Quantum Max Cut on a graph with 14 vertices and 25 edges

On 14 qubits, hᵢⱼ = (1 − SWAPᵢⱼ)/2 projects on a singlet. Bound the top eigenvalue λ of Σ hᵢⱼ over the 25 edges 1–2, 1–10, 1–13, 2–3, 2–14, 3–4, 3–9, 4–5, 4–7, 5–6, 5–9, 6–7, 6–8, 7–8, 7–14, 8–9, 8–14, 9–10, 9–11, 10–11, 10–12, 11–12, 11–14, 12–13, 13–14.

Bounds are rounded outwards (lower ones down, upper ones up). Percentages come from the printed bounds, and the share of λ that the matching achieves is rounded down.

Any state's score bounds λ from below. A maximum cut, {1,4,6,9,12,14} | {2,3,5,7,8,10,11,13}, misses 2–3, 7–8, 10–11, and scores 22/2 as a product state. Singlets on the matching 1–13, 2–3, 4–7, 5–9, 6–8, 10–12, 11–14 leave 1/4 on the other edges, and score 7 + 18/4 = 11.5.

From above, a star of d edges has Σh ≤ (d+1)/2, so the positive parts of 2⟨h⟩ − 1 form a fractional matching. Its dual, yᵢ + yⱼ ≥ 1 with y = 1/2 on every vertex, gives λ ≤ (25 + 7)/2 = 16.

Squares of Hermitian operators are nonnegative, and expand by h² = h and {hᵢⱼ, hᵢₖ} = (hᵢⱼ + hᵢₖ − hⱼₖ)/2. Images are under (1 4)(2 3)(5 13)(6 12)(7 10)(8 11)(9 14).
  (5 − 2(h₁,₂ + h₁,₁₃) − 3h₁,₁₀)² = 25 − 11(h₁,₂ + h₁,₁₃) − 15h₁,₁₀ − 3(h₂,₁₀ + h₁₀,₁₃) − 2h₂,₁₃, weight 19, 2 images
  (3 − (h₁,₂ + h₂,₁₄) − 2h₂,₃)² = 9 − 3.5(h₁,₂ + h₂,₁₄) − 6h₂,₃ − (h₁,₃ + h₃,₁₄) − 0.5h₁,₁₄, weight 22, 2 images
  (8 − 5h₅,₆ − 4(h₆,₇ + h₆,₈))² = 64 − 35h₅,₆ − 30(h₆,₇ + h₆,₈) − 10(h₅,₇ + h₅,₈) − 8h₇,₈, weight 5, 2 images
  (5 − 2(h₁,₁₃ + h₁₃,₁₄) − 3h₁₂,₁₃)² = 25 − 11(h₁,₁₃ + h₁₃,₁₄) − 15h₁₂,₁₃ − 3(h₁,₁₂ + h₁₂,₁₄) − 2h₁,₁₄, weight 7, 2 images
  (6 − 2(h₂,₁₄ + h₇,₁₄ + h₈,₁₄ + h₁₃,₁₄) − 3h₁₁,₁₄)² = 36 − 11(h₂,₁₄ + h₇,₁₄ + h₈,₁₄ + h₁₃,₁₄) − 15h₁₁,₁₄ − 2(h₂,₇ + h₂,₈ + h₂,₁₃ + h₇,₈ + h₇,₁₃ + h₈,₁₃) − 3(h₂,₁₁ + h₇,₁₁ + h₈,₁₁ + h₁₁,₁₃), weight 19, 2 images
  (3 − 2(h₆,₇ + h₆,₈ + h₇,₈))² = 9 − 6(h₆,₇ + h₆,₈ + h₇,₈), weight 22, 2 images
  (3 − 2(h₇,₈ + h₇,₁₄ + h₈,₁₄))² = 9 − 6(h₇,₈ + h₇,₁₄ + h₈,₁₄), weight 13, 2 images
The weighted sum is ≥ 0, with constant 2×19×25 + 2×22×9 + 2×5×64 + 2×7×25 + 2×19×36 + 2×22×9 + 2×13×9 = 4334. Dropping non-edges, each coefficient of −h should reach 286:
  1–2, 3–4: 19×11 + 22×3.5 = 286
  1–10, 4–7: 19×15 = 285, short by 1 each
  1–13, 4–5: 19×11 + 7×11 = 286
  2–3: 2×22×6 = 264, short by 22
  2–14, 3–9: 22×3.5 + 19×11 = 286
  5–6, 12–13: 5×35 + 7×15 = 280, short by 6 each
  5–9, 13–14: 7×11 + 19×11 = 286
  6–7, 10–12: 5×30 + 22×6 = 282, short by 4 each
  6–8, 11–12: 5×30 + 22×6 = 282, short by 4 each
  7–8, 10–11: 5×8 + 19×2 + 22×6 + 13×6 = 288
  7–14, 9–10: 19×11 + 13×6 = 287
  8–9, 11–14: 19×15 = 285, short by 1 each
  8–14, 9–11: 19×11 + 13×6 = 287
Since h ≤ 1, λ ≤ (4334 + 54)/286 < 15.3427.

Diagonalization certifies 13.8668 ≤ λ ≤ 13.8669. Measured from the lower end, the stars are 15% off and these squares 11%. At level k of a hierarchy, a semidefinite program finds the best sum of squares of degree-k polynomials in Paulis or swaps:
  Pauli level 1 (49 moments): λ ≤ 20.6759, 49% off
  swap level 1 (1582 moments, 1 s): λ ≤ 14.2414, 2.7% off
  Pauli level 2 (1582 moments, 2 s): λ ≤ 14.0462, 1.3% off

Uncertified ⟨h⟩ at swap level 1 (in brackets, the top eigenstate), for one edge of each symmetry class: 0.58 (0.45) on 1–2, 0.70 (0.76) on 1–10, 0.63 (0.65) on 1–13, 0.75 (0.89) on 2–3, 0.47 (0.32) on 2–14, 0.71 (0.69) on 5–6, 0.56 (0.54) on 5–9, 0.60 (0.63) on 6–7, 0.58 (0.58) on 6–8, 0.22 (0.13) on 7–8, 0.50 (0.43) on 7–14, 0.62 (0.68) on 8–9, 0.56 (0.63) on 8–14. The relaxation puts 24.004 on the 78 pairs within {1…10,12,13,14}, where a total spin ≥ 1/2 allows (13 − 1)(13 + 3)/8 = 24. That constraint with its symmetry images gains almost nothing.

By the printed squares alone, the matching achieves 11.5/15.3427 ≥ 74.9% of λ.